One proton and four neutrons in the 0f7/2 shell with J = 0 and J = 2 pairing: bounds on the lowest T = 3/2 level

One proton and four neutrons occupy one j = 7/2 orbit, a finite basis of 16 states, as in the simplest model of ⁴⁵Sc on a ⁴⁰Ca core. In MeV,
H = −n₀ − 0.5 n₂,
where n_J counts the pairs of angular momentum J = 0, …, 7 (isospin 1 for even J, 0 for odd). Bound E, the lowest of the 45 levels with isospin T = 3/2 and any total spin I.

Bounds are rounded outwards (lower ones down, upper ones up), and the certificate's collected terms down. Gaps and percentages come from the printed numbers.

⟨H⟩ depends only on the mean n_J ≥ 0, so minimizing it under any conditions that every state obeys bounds E from below. There are 5·4/2 = 10 pairs, so E ≥ 10·(−1) = −10. Written as a sum over pairs, T² fixes Y = n₀ + n₂ + n₄ + n₆ at T(T + 1)/2 + 3·5·3/8 = 15/2. These sum rules give −7.50, at n₀ = 15/2 and n₁ = 5/2.

The square of the rank-k multipole operator (k = 1, …, 7) can't be negative. Recoupled into pairs, it is G_k = 5 + 2 Σ R_k(J) n_J ≥ 0, with R_k(J) = −8(−1)^J{7/2 7/2 J; 7/2 7/2 k} (a 6j symbol). The isovector one (k ≥ 1) is G′_k = 15 + 2 (Σ_(J even) − 3 Σ_(J odd)) R_k(J) n_J ≥ 0. The SO(5) quasi-spin Casimir gives n₀ = [(5 − v)(17 − v)/4 + t(t + 1) − 15/4]/8 at seniority v and reduced isospin t. State counting allows (v, t) = (1, 1/2), (3, 3/2), (3, 1/2) and (5, 3/2), with n₀ = 13/8, 7/8, 1/2 and 0, so n₀ ≤ 13/8.

Of these 15 inequalities the minimum violates six. Each step imposes the violated one that raises the bound most. Only the closest runners-up are named, and bounds come from the unrounded minima.
1. Imposing n₀ ≤ 13/8 gives E ≥ −4.57, at n₀ = 13/8, n₁ = 5/2 and n₂ = 47/8. In its place, G₇ (which was −6.1) would give −4.64, G₁ (which was −15) would give −5.21 and G₃ (which was −13) would give −5.41.
2. G₁ = 5 − (126 n₀ + 118 n₁ + 102 n₂ + 78 n₃ + 46 n₄ + 6 n₅ − 42 n₆ − 98 n₇)/63 is −112/9 there. Imposing G₁ ≥ 0 gives E ≥ −3.72, at n₀ = 13/8, n₂ = 301/72, n₆ = 61/36 and n₇ = 5/2. In its place, G₃ (which was −1.9) would give no gain and G′₇ (which was −5.4) would give no gain.
3. G₇ = 5 − (12870 n₀ − 10010 n₁ + 6006 n₂ − 2730 n₃ + 910 n₄ − 210 n₅ + 30 n₆ − 2 n₇)/6435 is −2.16 there. Imposing G₇ ≥ 0 gives E ≥ −3.17, at n₀ = 13/8, n₁ ≈ 0.732, n₂ ≈ 3.08, n₆ ≈ 2.79 and n₇ ≈ 1.77. In its place, G′₁ (which was −5.6) would give −3.42.
4. G₃ = 5 − (462 n₀ + 286 n₁ + 22 n₂ − 186 n₃ − 202 n₄ + 6 n₅ + 238 n₆ − 98 n₇)/231 is −1.6 there. Imposing G₃ ≥ 0 gives E ≥ −3.07, at n₀ ≈ 1.10, n₁ ≈ 0.570, n₂ ≈ 3.94, n₆ ≈ 2.46 and n₇ ≈ 1.93.
Now all 15 hold, and n₀ ≤ 13/8 is no longer tight. For a certificate, subtract the conditions with rounded multipliers, collect terms, and give all 10 pairs the lowest coefficient:
H ≥ H − 0.1146 G₁ − 0.3182 G₇ − 0.06139 G₃ − 0.1927 (Y − 15/2)
≥ −1.0257 − 0.2044 n₀ − 0.2044 n₁ − 0.2044 n₂ − 0.0426 n₃ − 0.1178 n₄ + 0.0021 n₅ − 0.2044 n₆ − 0.2045 n₇
≥ −1.0257 − 10·0.2045 ≥ −3.08. The unrounded certificate, which isn't printed, proves the stronger −3.07.
Leaving out one group at a time, the linear program falls to −4.57 without the odd-rank G_k, and can spare seniority, the G′_k or the even-rank G_k.

Trial states in this sector bound E from above. The one of seniority 1, with n_J ≈ 1.63, 0.21, 1.09, 0.49, 1.96, 0.76, 2.83, 1.04, gives E ≤ −2.16. The best T = 3/2 vector in 51 determinants (10 ms), with n_J ≈ 1.55, 0.31, 1.33, 0.48, 1.87, 0.43, 2.75, 1.28, gives E ≤ −2.21. The best vector's excess of 0.87 MeV over −3.08 comes from the certificate's terms (multiplier times value in the unrounded state), led by 0.3182·1.09 for G₇ (40%), 0.0867·1.87 for n₄ (19%), 0.1146·1.00 for G₁ (13%), 0.2066·0.434 for n₅ (10%) and 0.1619·0.480 for n₃ (9%).

For O of the form a†a†a† (T1) or a†a†a (T2), the three-body terms of O†O + OO† ≥ 0 cancel, which leaves 37 matrix conditions on the n_J, of size ≤ 8. Step 4 violates eight, above all T2 at rank 1/2 and isospin 1/2. That one implies −93 n₀ − 63 n₁ + 11 n₂ + 111 n₃ + 141 n₄ + 16 n₅ − 65 n₆ + 58 n₇ ≥ 0, where step 4 has −143, and this cut alone gives −2.93. With all 37, a minimum (uncertified) has n_J ≈ 1.63, 0.58, 2.19, 0.23, 1.38, 0.00, 2.30, 1.70.
conditions | E ≥ | gap | time
sum rules | −7.50 | 417% | <1 ms
linear program | −3.07 | 68% | 1 ms
+ T1 | −3.07 | 68% | 20 ms
+ T2 | −2.73 | 41% | 50 ms
Gaps to the upper bound are shares of the 1.27 MeV of binding below −0.94, the mean energy of all T = 3/2 states. So −2.73 ≤ E ≤ −2.21 MeV, with the lower bound from the T2 row, whose own certificate isn't printed.

At fixed I, Σ J(J + 1) n_J is fixed too, and each spin gets its own two lower bounds and upper bound. Here are eight of them.
I | levels | linear program | + T1, T2 | E ≤
1/2 | 2 | −2.94 | −2.41 | −1.81
3/2 | 4 | −3.01 | −2.52 | −1.71
5/2 | 5 | −2.97 | −2.49 | −1.99
7/2 | 6 | −2.96 | −2.58 | −2.21
9/2 | 6 | −2.85 | −2.36 | −1.70
11/2 | 6 | −2.73 | −2.22 | −1.69
13/2 | 5 | −2.44 | −1.99 | −1.39
15/2 | 4 | −2.44 | −1.88 | −1.37
The lowest T = 3/2 level lies at or below −2.21. Run on all 12 possible spins, listed or not, the linear program leaves I ≤ 15/2 for it, the least bound among the rest being −2.11 at I = 17/2. Adding T1 and T2 leaves I ≤ 11/2, the least bound among the rest being −2.11 at I = 17/2, where only the linear program was run. The least of all the spins' bounds, at I = 7/2, sharpens the result to E ≥ −2.58 MeV.